Five electrons on a sphere around a monopole

Five electrons move on a continuous sphere of radius R = 0.2 bohr, pierced evenly by one flux quantum (all Landau levels, no Zeeman term). In units of R and ħ²/mR², and with kinetic momenta π, H = Σ½πᵢ² + ΣV over ten pairs, with V = 0.2/r along the chord r. E is the lowest level with S = 1/2, L = 3/2.

Bounds are rounded outwards (lower ones down, upper ones up); a tiny safety margin can shift even round values. Gaps come from the printed numbers.

Shells l = 1/2, 3/2, 5/2, 7/2, … have energies 0.25, 1.75, 4.25, 7.75, … This symmetry first occurs in the configuration (1/2)⁴(3/2), and has 1, 2, 5, 4, 4, 13, 1, … multiplets at kinetic energies 2.75, 4.25, 5.75, 6.75, 7.25, 8.25, 8.75, … So r ≤ 2 gives E ≥ 2.75 + 10 × 0.1 = 3.75.

In Legendre polynomials 1/r = ΣPₖ and r = 4/3 − (4/5)P₁ − (4/21)P₂ − (4/45)P₃ − … By exchange symmetry and angular momentum J, that state and the first of some other symmetries have these numbers of pairs.
pair | J | ⟨1/r⟩ = ⟨P₀⟩ + ⟨P₁⟩ + … | ⟨r⟩ | S = 1/2, L = 3/2 | S = 3/2, L = 3/2 | S = 3/2, L = 1/2 | S = 3/2, L = 5/2
(1/2)², antisymmetric | 0 | 1 − 1/3 = 2/3 | 8/5 | 3 | 3/2 | 3/2 | 3/2
(1/2)², symmetric | 1 | 1 + 1/9 = 10/9 | 56/45 | 3 | 3/2 | 3/2 | 3/2
(1/2)(3/2), antisymmetric | 1 | 1 + 0 − 1/5 = 4/5 | 48/35 | 9/8 | 9/4 | 15/8 | 13/8
(1/2)(3/2), antisymmetric | 2 | 1 − 4/15 − 1/25 = 52/75 | 272/175 | 15/8 | 11/4 | 25/8 | 27/8
(1/2)(3/2), symmetric | 1 | 1 − 2/9 + 1/5 = 44/45 | 464/315 | 3/8 | 3/4 | 3/8 | 1/8
(1/2)(3/2), symmetric | 2 | 1 + 2/5 + 1/25 = 36/25 | 176/175 | 5/8 | 1/4 | 5/8 | 7/8
(3/2)², antisymmetric | 0 | 1 − 1/15 + 1/5 − 9/35 = 92/105 | 48/35 | 0 | 0 | 1 | 0
(3/2)², antisymmetric | 2 | 1 − 1/75 − 3/25 − 9/175 = 428/525 | 48/35 | 0 | 1 | 0 | 1
For S = 1/2, L = 3/2, first order is 2.75 + 0.2 × (2.0000 + 3.3333 + 0.9000 + 1.3000 + 0.3667 + 0.9000), so E ≤ 4.511. Bazley's V ≥ Π(ΠV⁻¹Π)⁻¹Π, with Π projecting on this configuration, puts 1/⟨r⟩ for ⟨1/r⟩, giving 2.75 + 0.2 × (1.8750 + 2.4107 + 0.8203 + 1.2063 + 0.2546 + 0.6214) ≈ 4.188. The untouched levels start at 4.25, so E ≥ 4.187.

Projecting V + c on all products under a kinetic cut leaves the others above cut − 10c. For example 1/(V + 1.1) ≈ 0.781 − 0.0920P₁ − 0.0716P₂ − 0.0580P₃ − … Against Rayleigh–Ritz there, relative to the Coulomb shift 1.74:
cut | multiplets | c | lower | upper | gap | time
5.75 | 3 | 0.1 | 4.293 | 4.509 | 12% | 20 ms
8.25 | 16 | 0.3 | 4.384 | 4.497 | 6.5% | 90 ms
10.75 | 50 | 0.6 | 4.413 | 4.494 | 4.7% | 0.23 s
13.25 | 114 | 0.8 | 4.429 | 4.491 | 3.6% | 0.72 s
16.25 | 256 | 1.1 | 4.438 | 4.490 | 3.0% | 6.7 s (with set-up for all rows)
At the last cut c = 0 would give 4.395. Altogether 4.438 ≤ E ≤ 4.490. In the trial state's main configurations, the projected (and trial) state has weight 0.996 (0.995) in (1/2)⁴(3/2), 0.002 (0.002) in (1/2)²(3/2)³ and 0.001 (0.001) in (1/2)³(3/2)², and its pairs average P₁ ≈ −0.110 (−0.112), P₂ ≈ −0.025 (−0.027) and P₃ ≈ −0.001 (−0.001).

The same method encloses those other symmetries' lowest levels.
symmetry | first in | first order | lowest level | against E
S = 3/2, L = 3/2 | (1/2)³(3/2)² | 4.25 + 0.2 × (1.0000 + 1.6667 + 1.8000 + 1.9067 + 0.7333 + 0.3600 + 0.8152) ≈ 5.906 | [5.855, 5.892] | 1.365 to 1.454 above
S = 3/2, L = 1/2 | (1/2)³(3/2)² | 4.25 + 0.2 × (1.0000 + 1.6667 + 1.5000 + 2.1667 + 0.3667 + 0.9000 + 0.8762) ≈ 5.945 | [5.887, 5.929] | 1.397 to 1.491 above
S = 3/2, L = 5/2 | (1/2)³(3/2)² | 4.25 + 0.2 × (1.0000 + 1.6667 + 1.3000 + 2.3400 + 0.1222 + 1.2600 + 0.8152) ≈ 5.951 | [5.894, 5.934] | 1.404 to 1.496 above